Local-energy lower bounds in the triplet M = 0⁺ sector of charges −1, −1, +2 with masses 1, 1, 0.5 in a plane

Particles 1, 2 and 3 have charges −1, −1, +2 and masses 1, 1, 0.5, and move in a continuous plane, with 1/r potentials. The first two are identical, with spin ½. With ħ = 1,
H = p₁²/2 + p₂²/2 + p₃² − 2/r₁ − 2/r₂ + 1/r₁₂,
where r₁ and r₂ are measured from particle 3 and p₃ = −p₁ − p₂.
The triplet M = 0⁺ sector has angular momentum 0, even parity under reflection and antisymmetry in the positions of 1 and 2. Its continuum starts at E∞ = −8/3, the 1s energy of the pair (1, 3), whose reduced mass is 1/3. Bound the bottom E₁ of its spectrum from below without knowing any higher level, with gaps relative to the binding energy B = E∞ − E₁.

Bounds and the final range are rounded outwards (lower ends down, upper ends up). Gaps come from the printed numbers.

Barta's inequality. Exchange symmetry forces a node on r₁ = r₂. Take φ = N exp(−S) with N = (r₂² − r₁²), which needn't be normalizable. Writing ψ = φf gives ⟨H⟩ = ∫ |φ|² Σᵢ|∇ᵢf|²/(2mᵢ) + ⟨Hφ/φ⟩, so E₁ is at least the infimum of the local energy Hφ/φ = V + Σᵢ(ΔᵢS − |∇ᵢS|² + 2∇ᵢS·∇ᵢN/N)/(2mᵢ), as the kinetic energy annihilates N. The poles of the potential V cancel if S's slope in each distance is exactly that pair's reduced mass times its attraction, divided by ½ (in a plane) plus the order of N's zero where that pair meets, here (1/3) × 2/0.5 and −0.5 × 1/1.5. That gives S₀ = (4/3)r₁ + (4/3)r₂ − (1/3)r₁₂ and, with θᵢ the angle at particle i,
Hφ/φ = −49/9 + (4/9) cos θ₁ + (4/9) cos θ₂ − (32/9) cos θ₃ + (8 + (16/3) cos θ₃)/(r₁ + r₂),
whose last term is positive and vanishes far out. The rest is least on a straight line, since a stationary triangle would need all three cosines' coefficients to share a strict sign. With particle 1, 2 or 3 in the middle it is −9, −9 or −1, so E₁ ≥ −9. Dropping the repulsion and p₃² gives −80/9, which is better. From above, 142 Hylleraas terms give E₁ ≤ −2.78097, which sets the scale B ≈ 0.1143.

Cubic corrections. Take S = S₀ + P/(ℓ² + r₁² + r₂²) with ℓ = 7, where the cubic P leaves those slopes unchanged wherever two particles meet. Hφ/φ is concave in P, so the best P solves a convex problem. Its terms were dropped one at a time, always the one least missed on a sample of triangles. The table admits them in the reverse order, and gives the best bound so far:
term added | E₁ ≥ | gap/B
(r₁³ + r₂³) | −4.84 | 18
(r₁ + r₂)(r₁r₂ − r₁₂²) | −4.33 | 14
(r₁² + r₂²) | −3.533 | 6.6
r₁₂³ | −3.464 | 6.0
r₁₂² | −3.43 | 5.7
[r₁r₂(r₁ + r₂ − r₁₂) + r₁₂(r₁² + r₂²)/2] | −3.415 | 5.5
With all the terms, ℓ = 0.6 gives −4.22, ℓ = 1 gives −4.05 and ℓ = 3 gives −3.499.

Certificates. Clearing denominators turns Hφ/φ − E into a polynomial of degree 12, and its Bernstein coefficients are checked to be nonnegative on boxes of size and shape that cover all triangles, however large. With P's coefficients rounded, which can cost a little,
P = −1.4(r₁³ + r₂³) proves E₁ ≥ −4.9;
P = −3.5(r₁² + r₂²) − 0.76(r₁³ + r₂³) − 0.25(r₁ + r₂)(r₁r₂ − r₁₂²) proves E₁ ≥ −3.559. On a few triangles, the local energy of S₀ compares as follows with that for the last P, whose three parts use the unrounded slopes:
r₁, r₂, r₁₂ | Hφ/φ for S₀ | S's three slopes | V | terms linear in S | quadratic term | Hφ/φ
2, 4, 4 | −4.28 | 1.03, 0.574, −0.159 | −1.25 | 0.80 | −2.30 | −2.75
2, 10, 12 | −0.78 | 1.32, 0.197, 0.137 | −1.12 | 0.45 | −2.37 | −3.04
4, 6, 8 | −3.19 | 0.877, 0.452, 0.0627 | −0.70833 | −0.29840 | −1.32714 | −2.33387
4, 20, 20 | −4.96 | 1.32, 0.239, 0.183 | −0.55 | 0.57 | −2.86 | −2.84
6, 8, 10 | −4.25 | 0.790, 0.444, 0.136 | −0.48333 | −0.14262 | −1.36350 | −1.98945
8, 10, 2 | −8.26 | 0.813, 0.586, −0.249 | 0.05 | 0.17 | −2.58 | −2.36

What holds the cubic bound down at ℓ = 7. The dual optimum (uncertified) is a distribution over the triangles where Hφ/φ is least, here with r₁ ≤ r₂. Each row merges nearby triangles and shows the heaviest:
weight | r₁, r₂, r₁₂
39% | infinitely large, as 0.01 : 1.00 : 0.99 (flat)
34% | 14.9, 52.3, 67.2 (flat)
23% | 0.14, 3.27, 3.13 (flat)
4% | 1.18, 5.61, 6.79 (flat)
< 1% | all others

Higher degrees. Take S = S₀ + P/(ℓ² + r₁² + r₂²)ⁿ, with P of degree 2n + 1 and ℓ from a coarse scan:
n | coefficients | ℓ | E₁ ≥ | gap/B | seconds
1 | 6 | 7 | −3.415 | 5.5 | 0.7
2 | 23 | 10 | −2.817 | 0.32 | 4
3 | 55 | 7 | −2.7887 | 0.068 | 20
4 | 106 | 4 | −2.78231 | 0.012 | 70
So −2.78231 ≤ E₁ ≤ −2.78097. The binding energy lies between 0.11430 and 0.11565.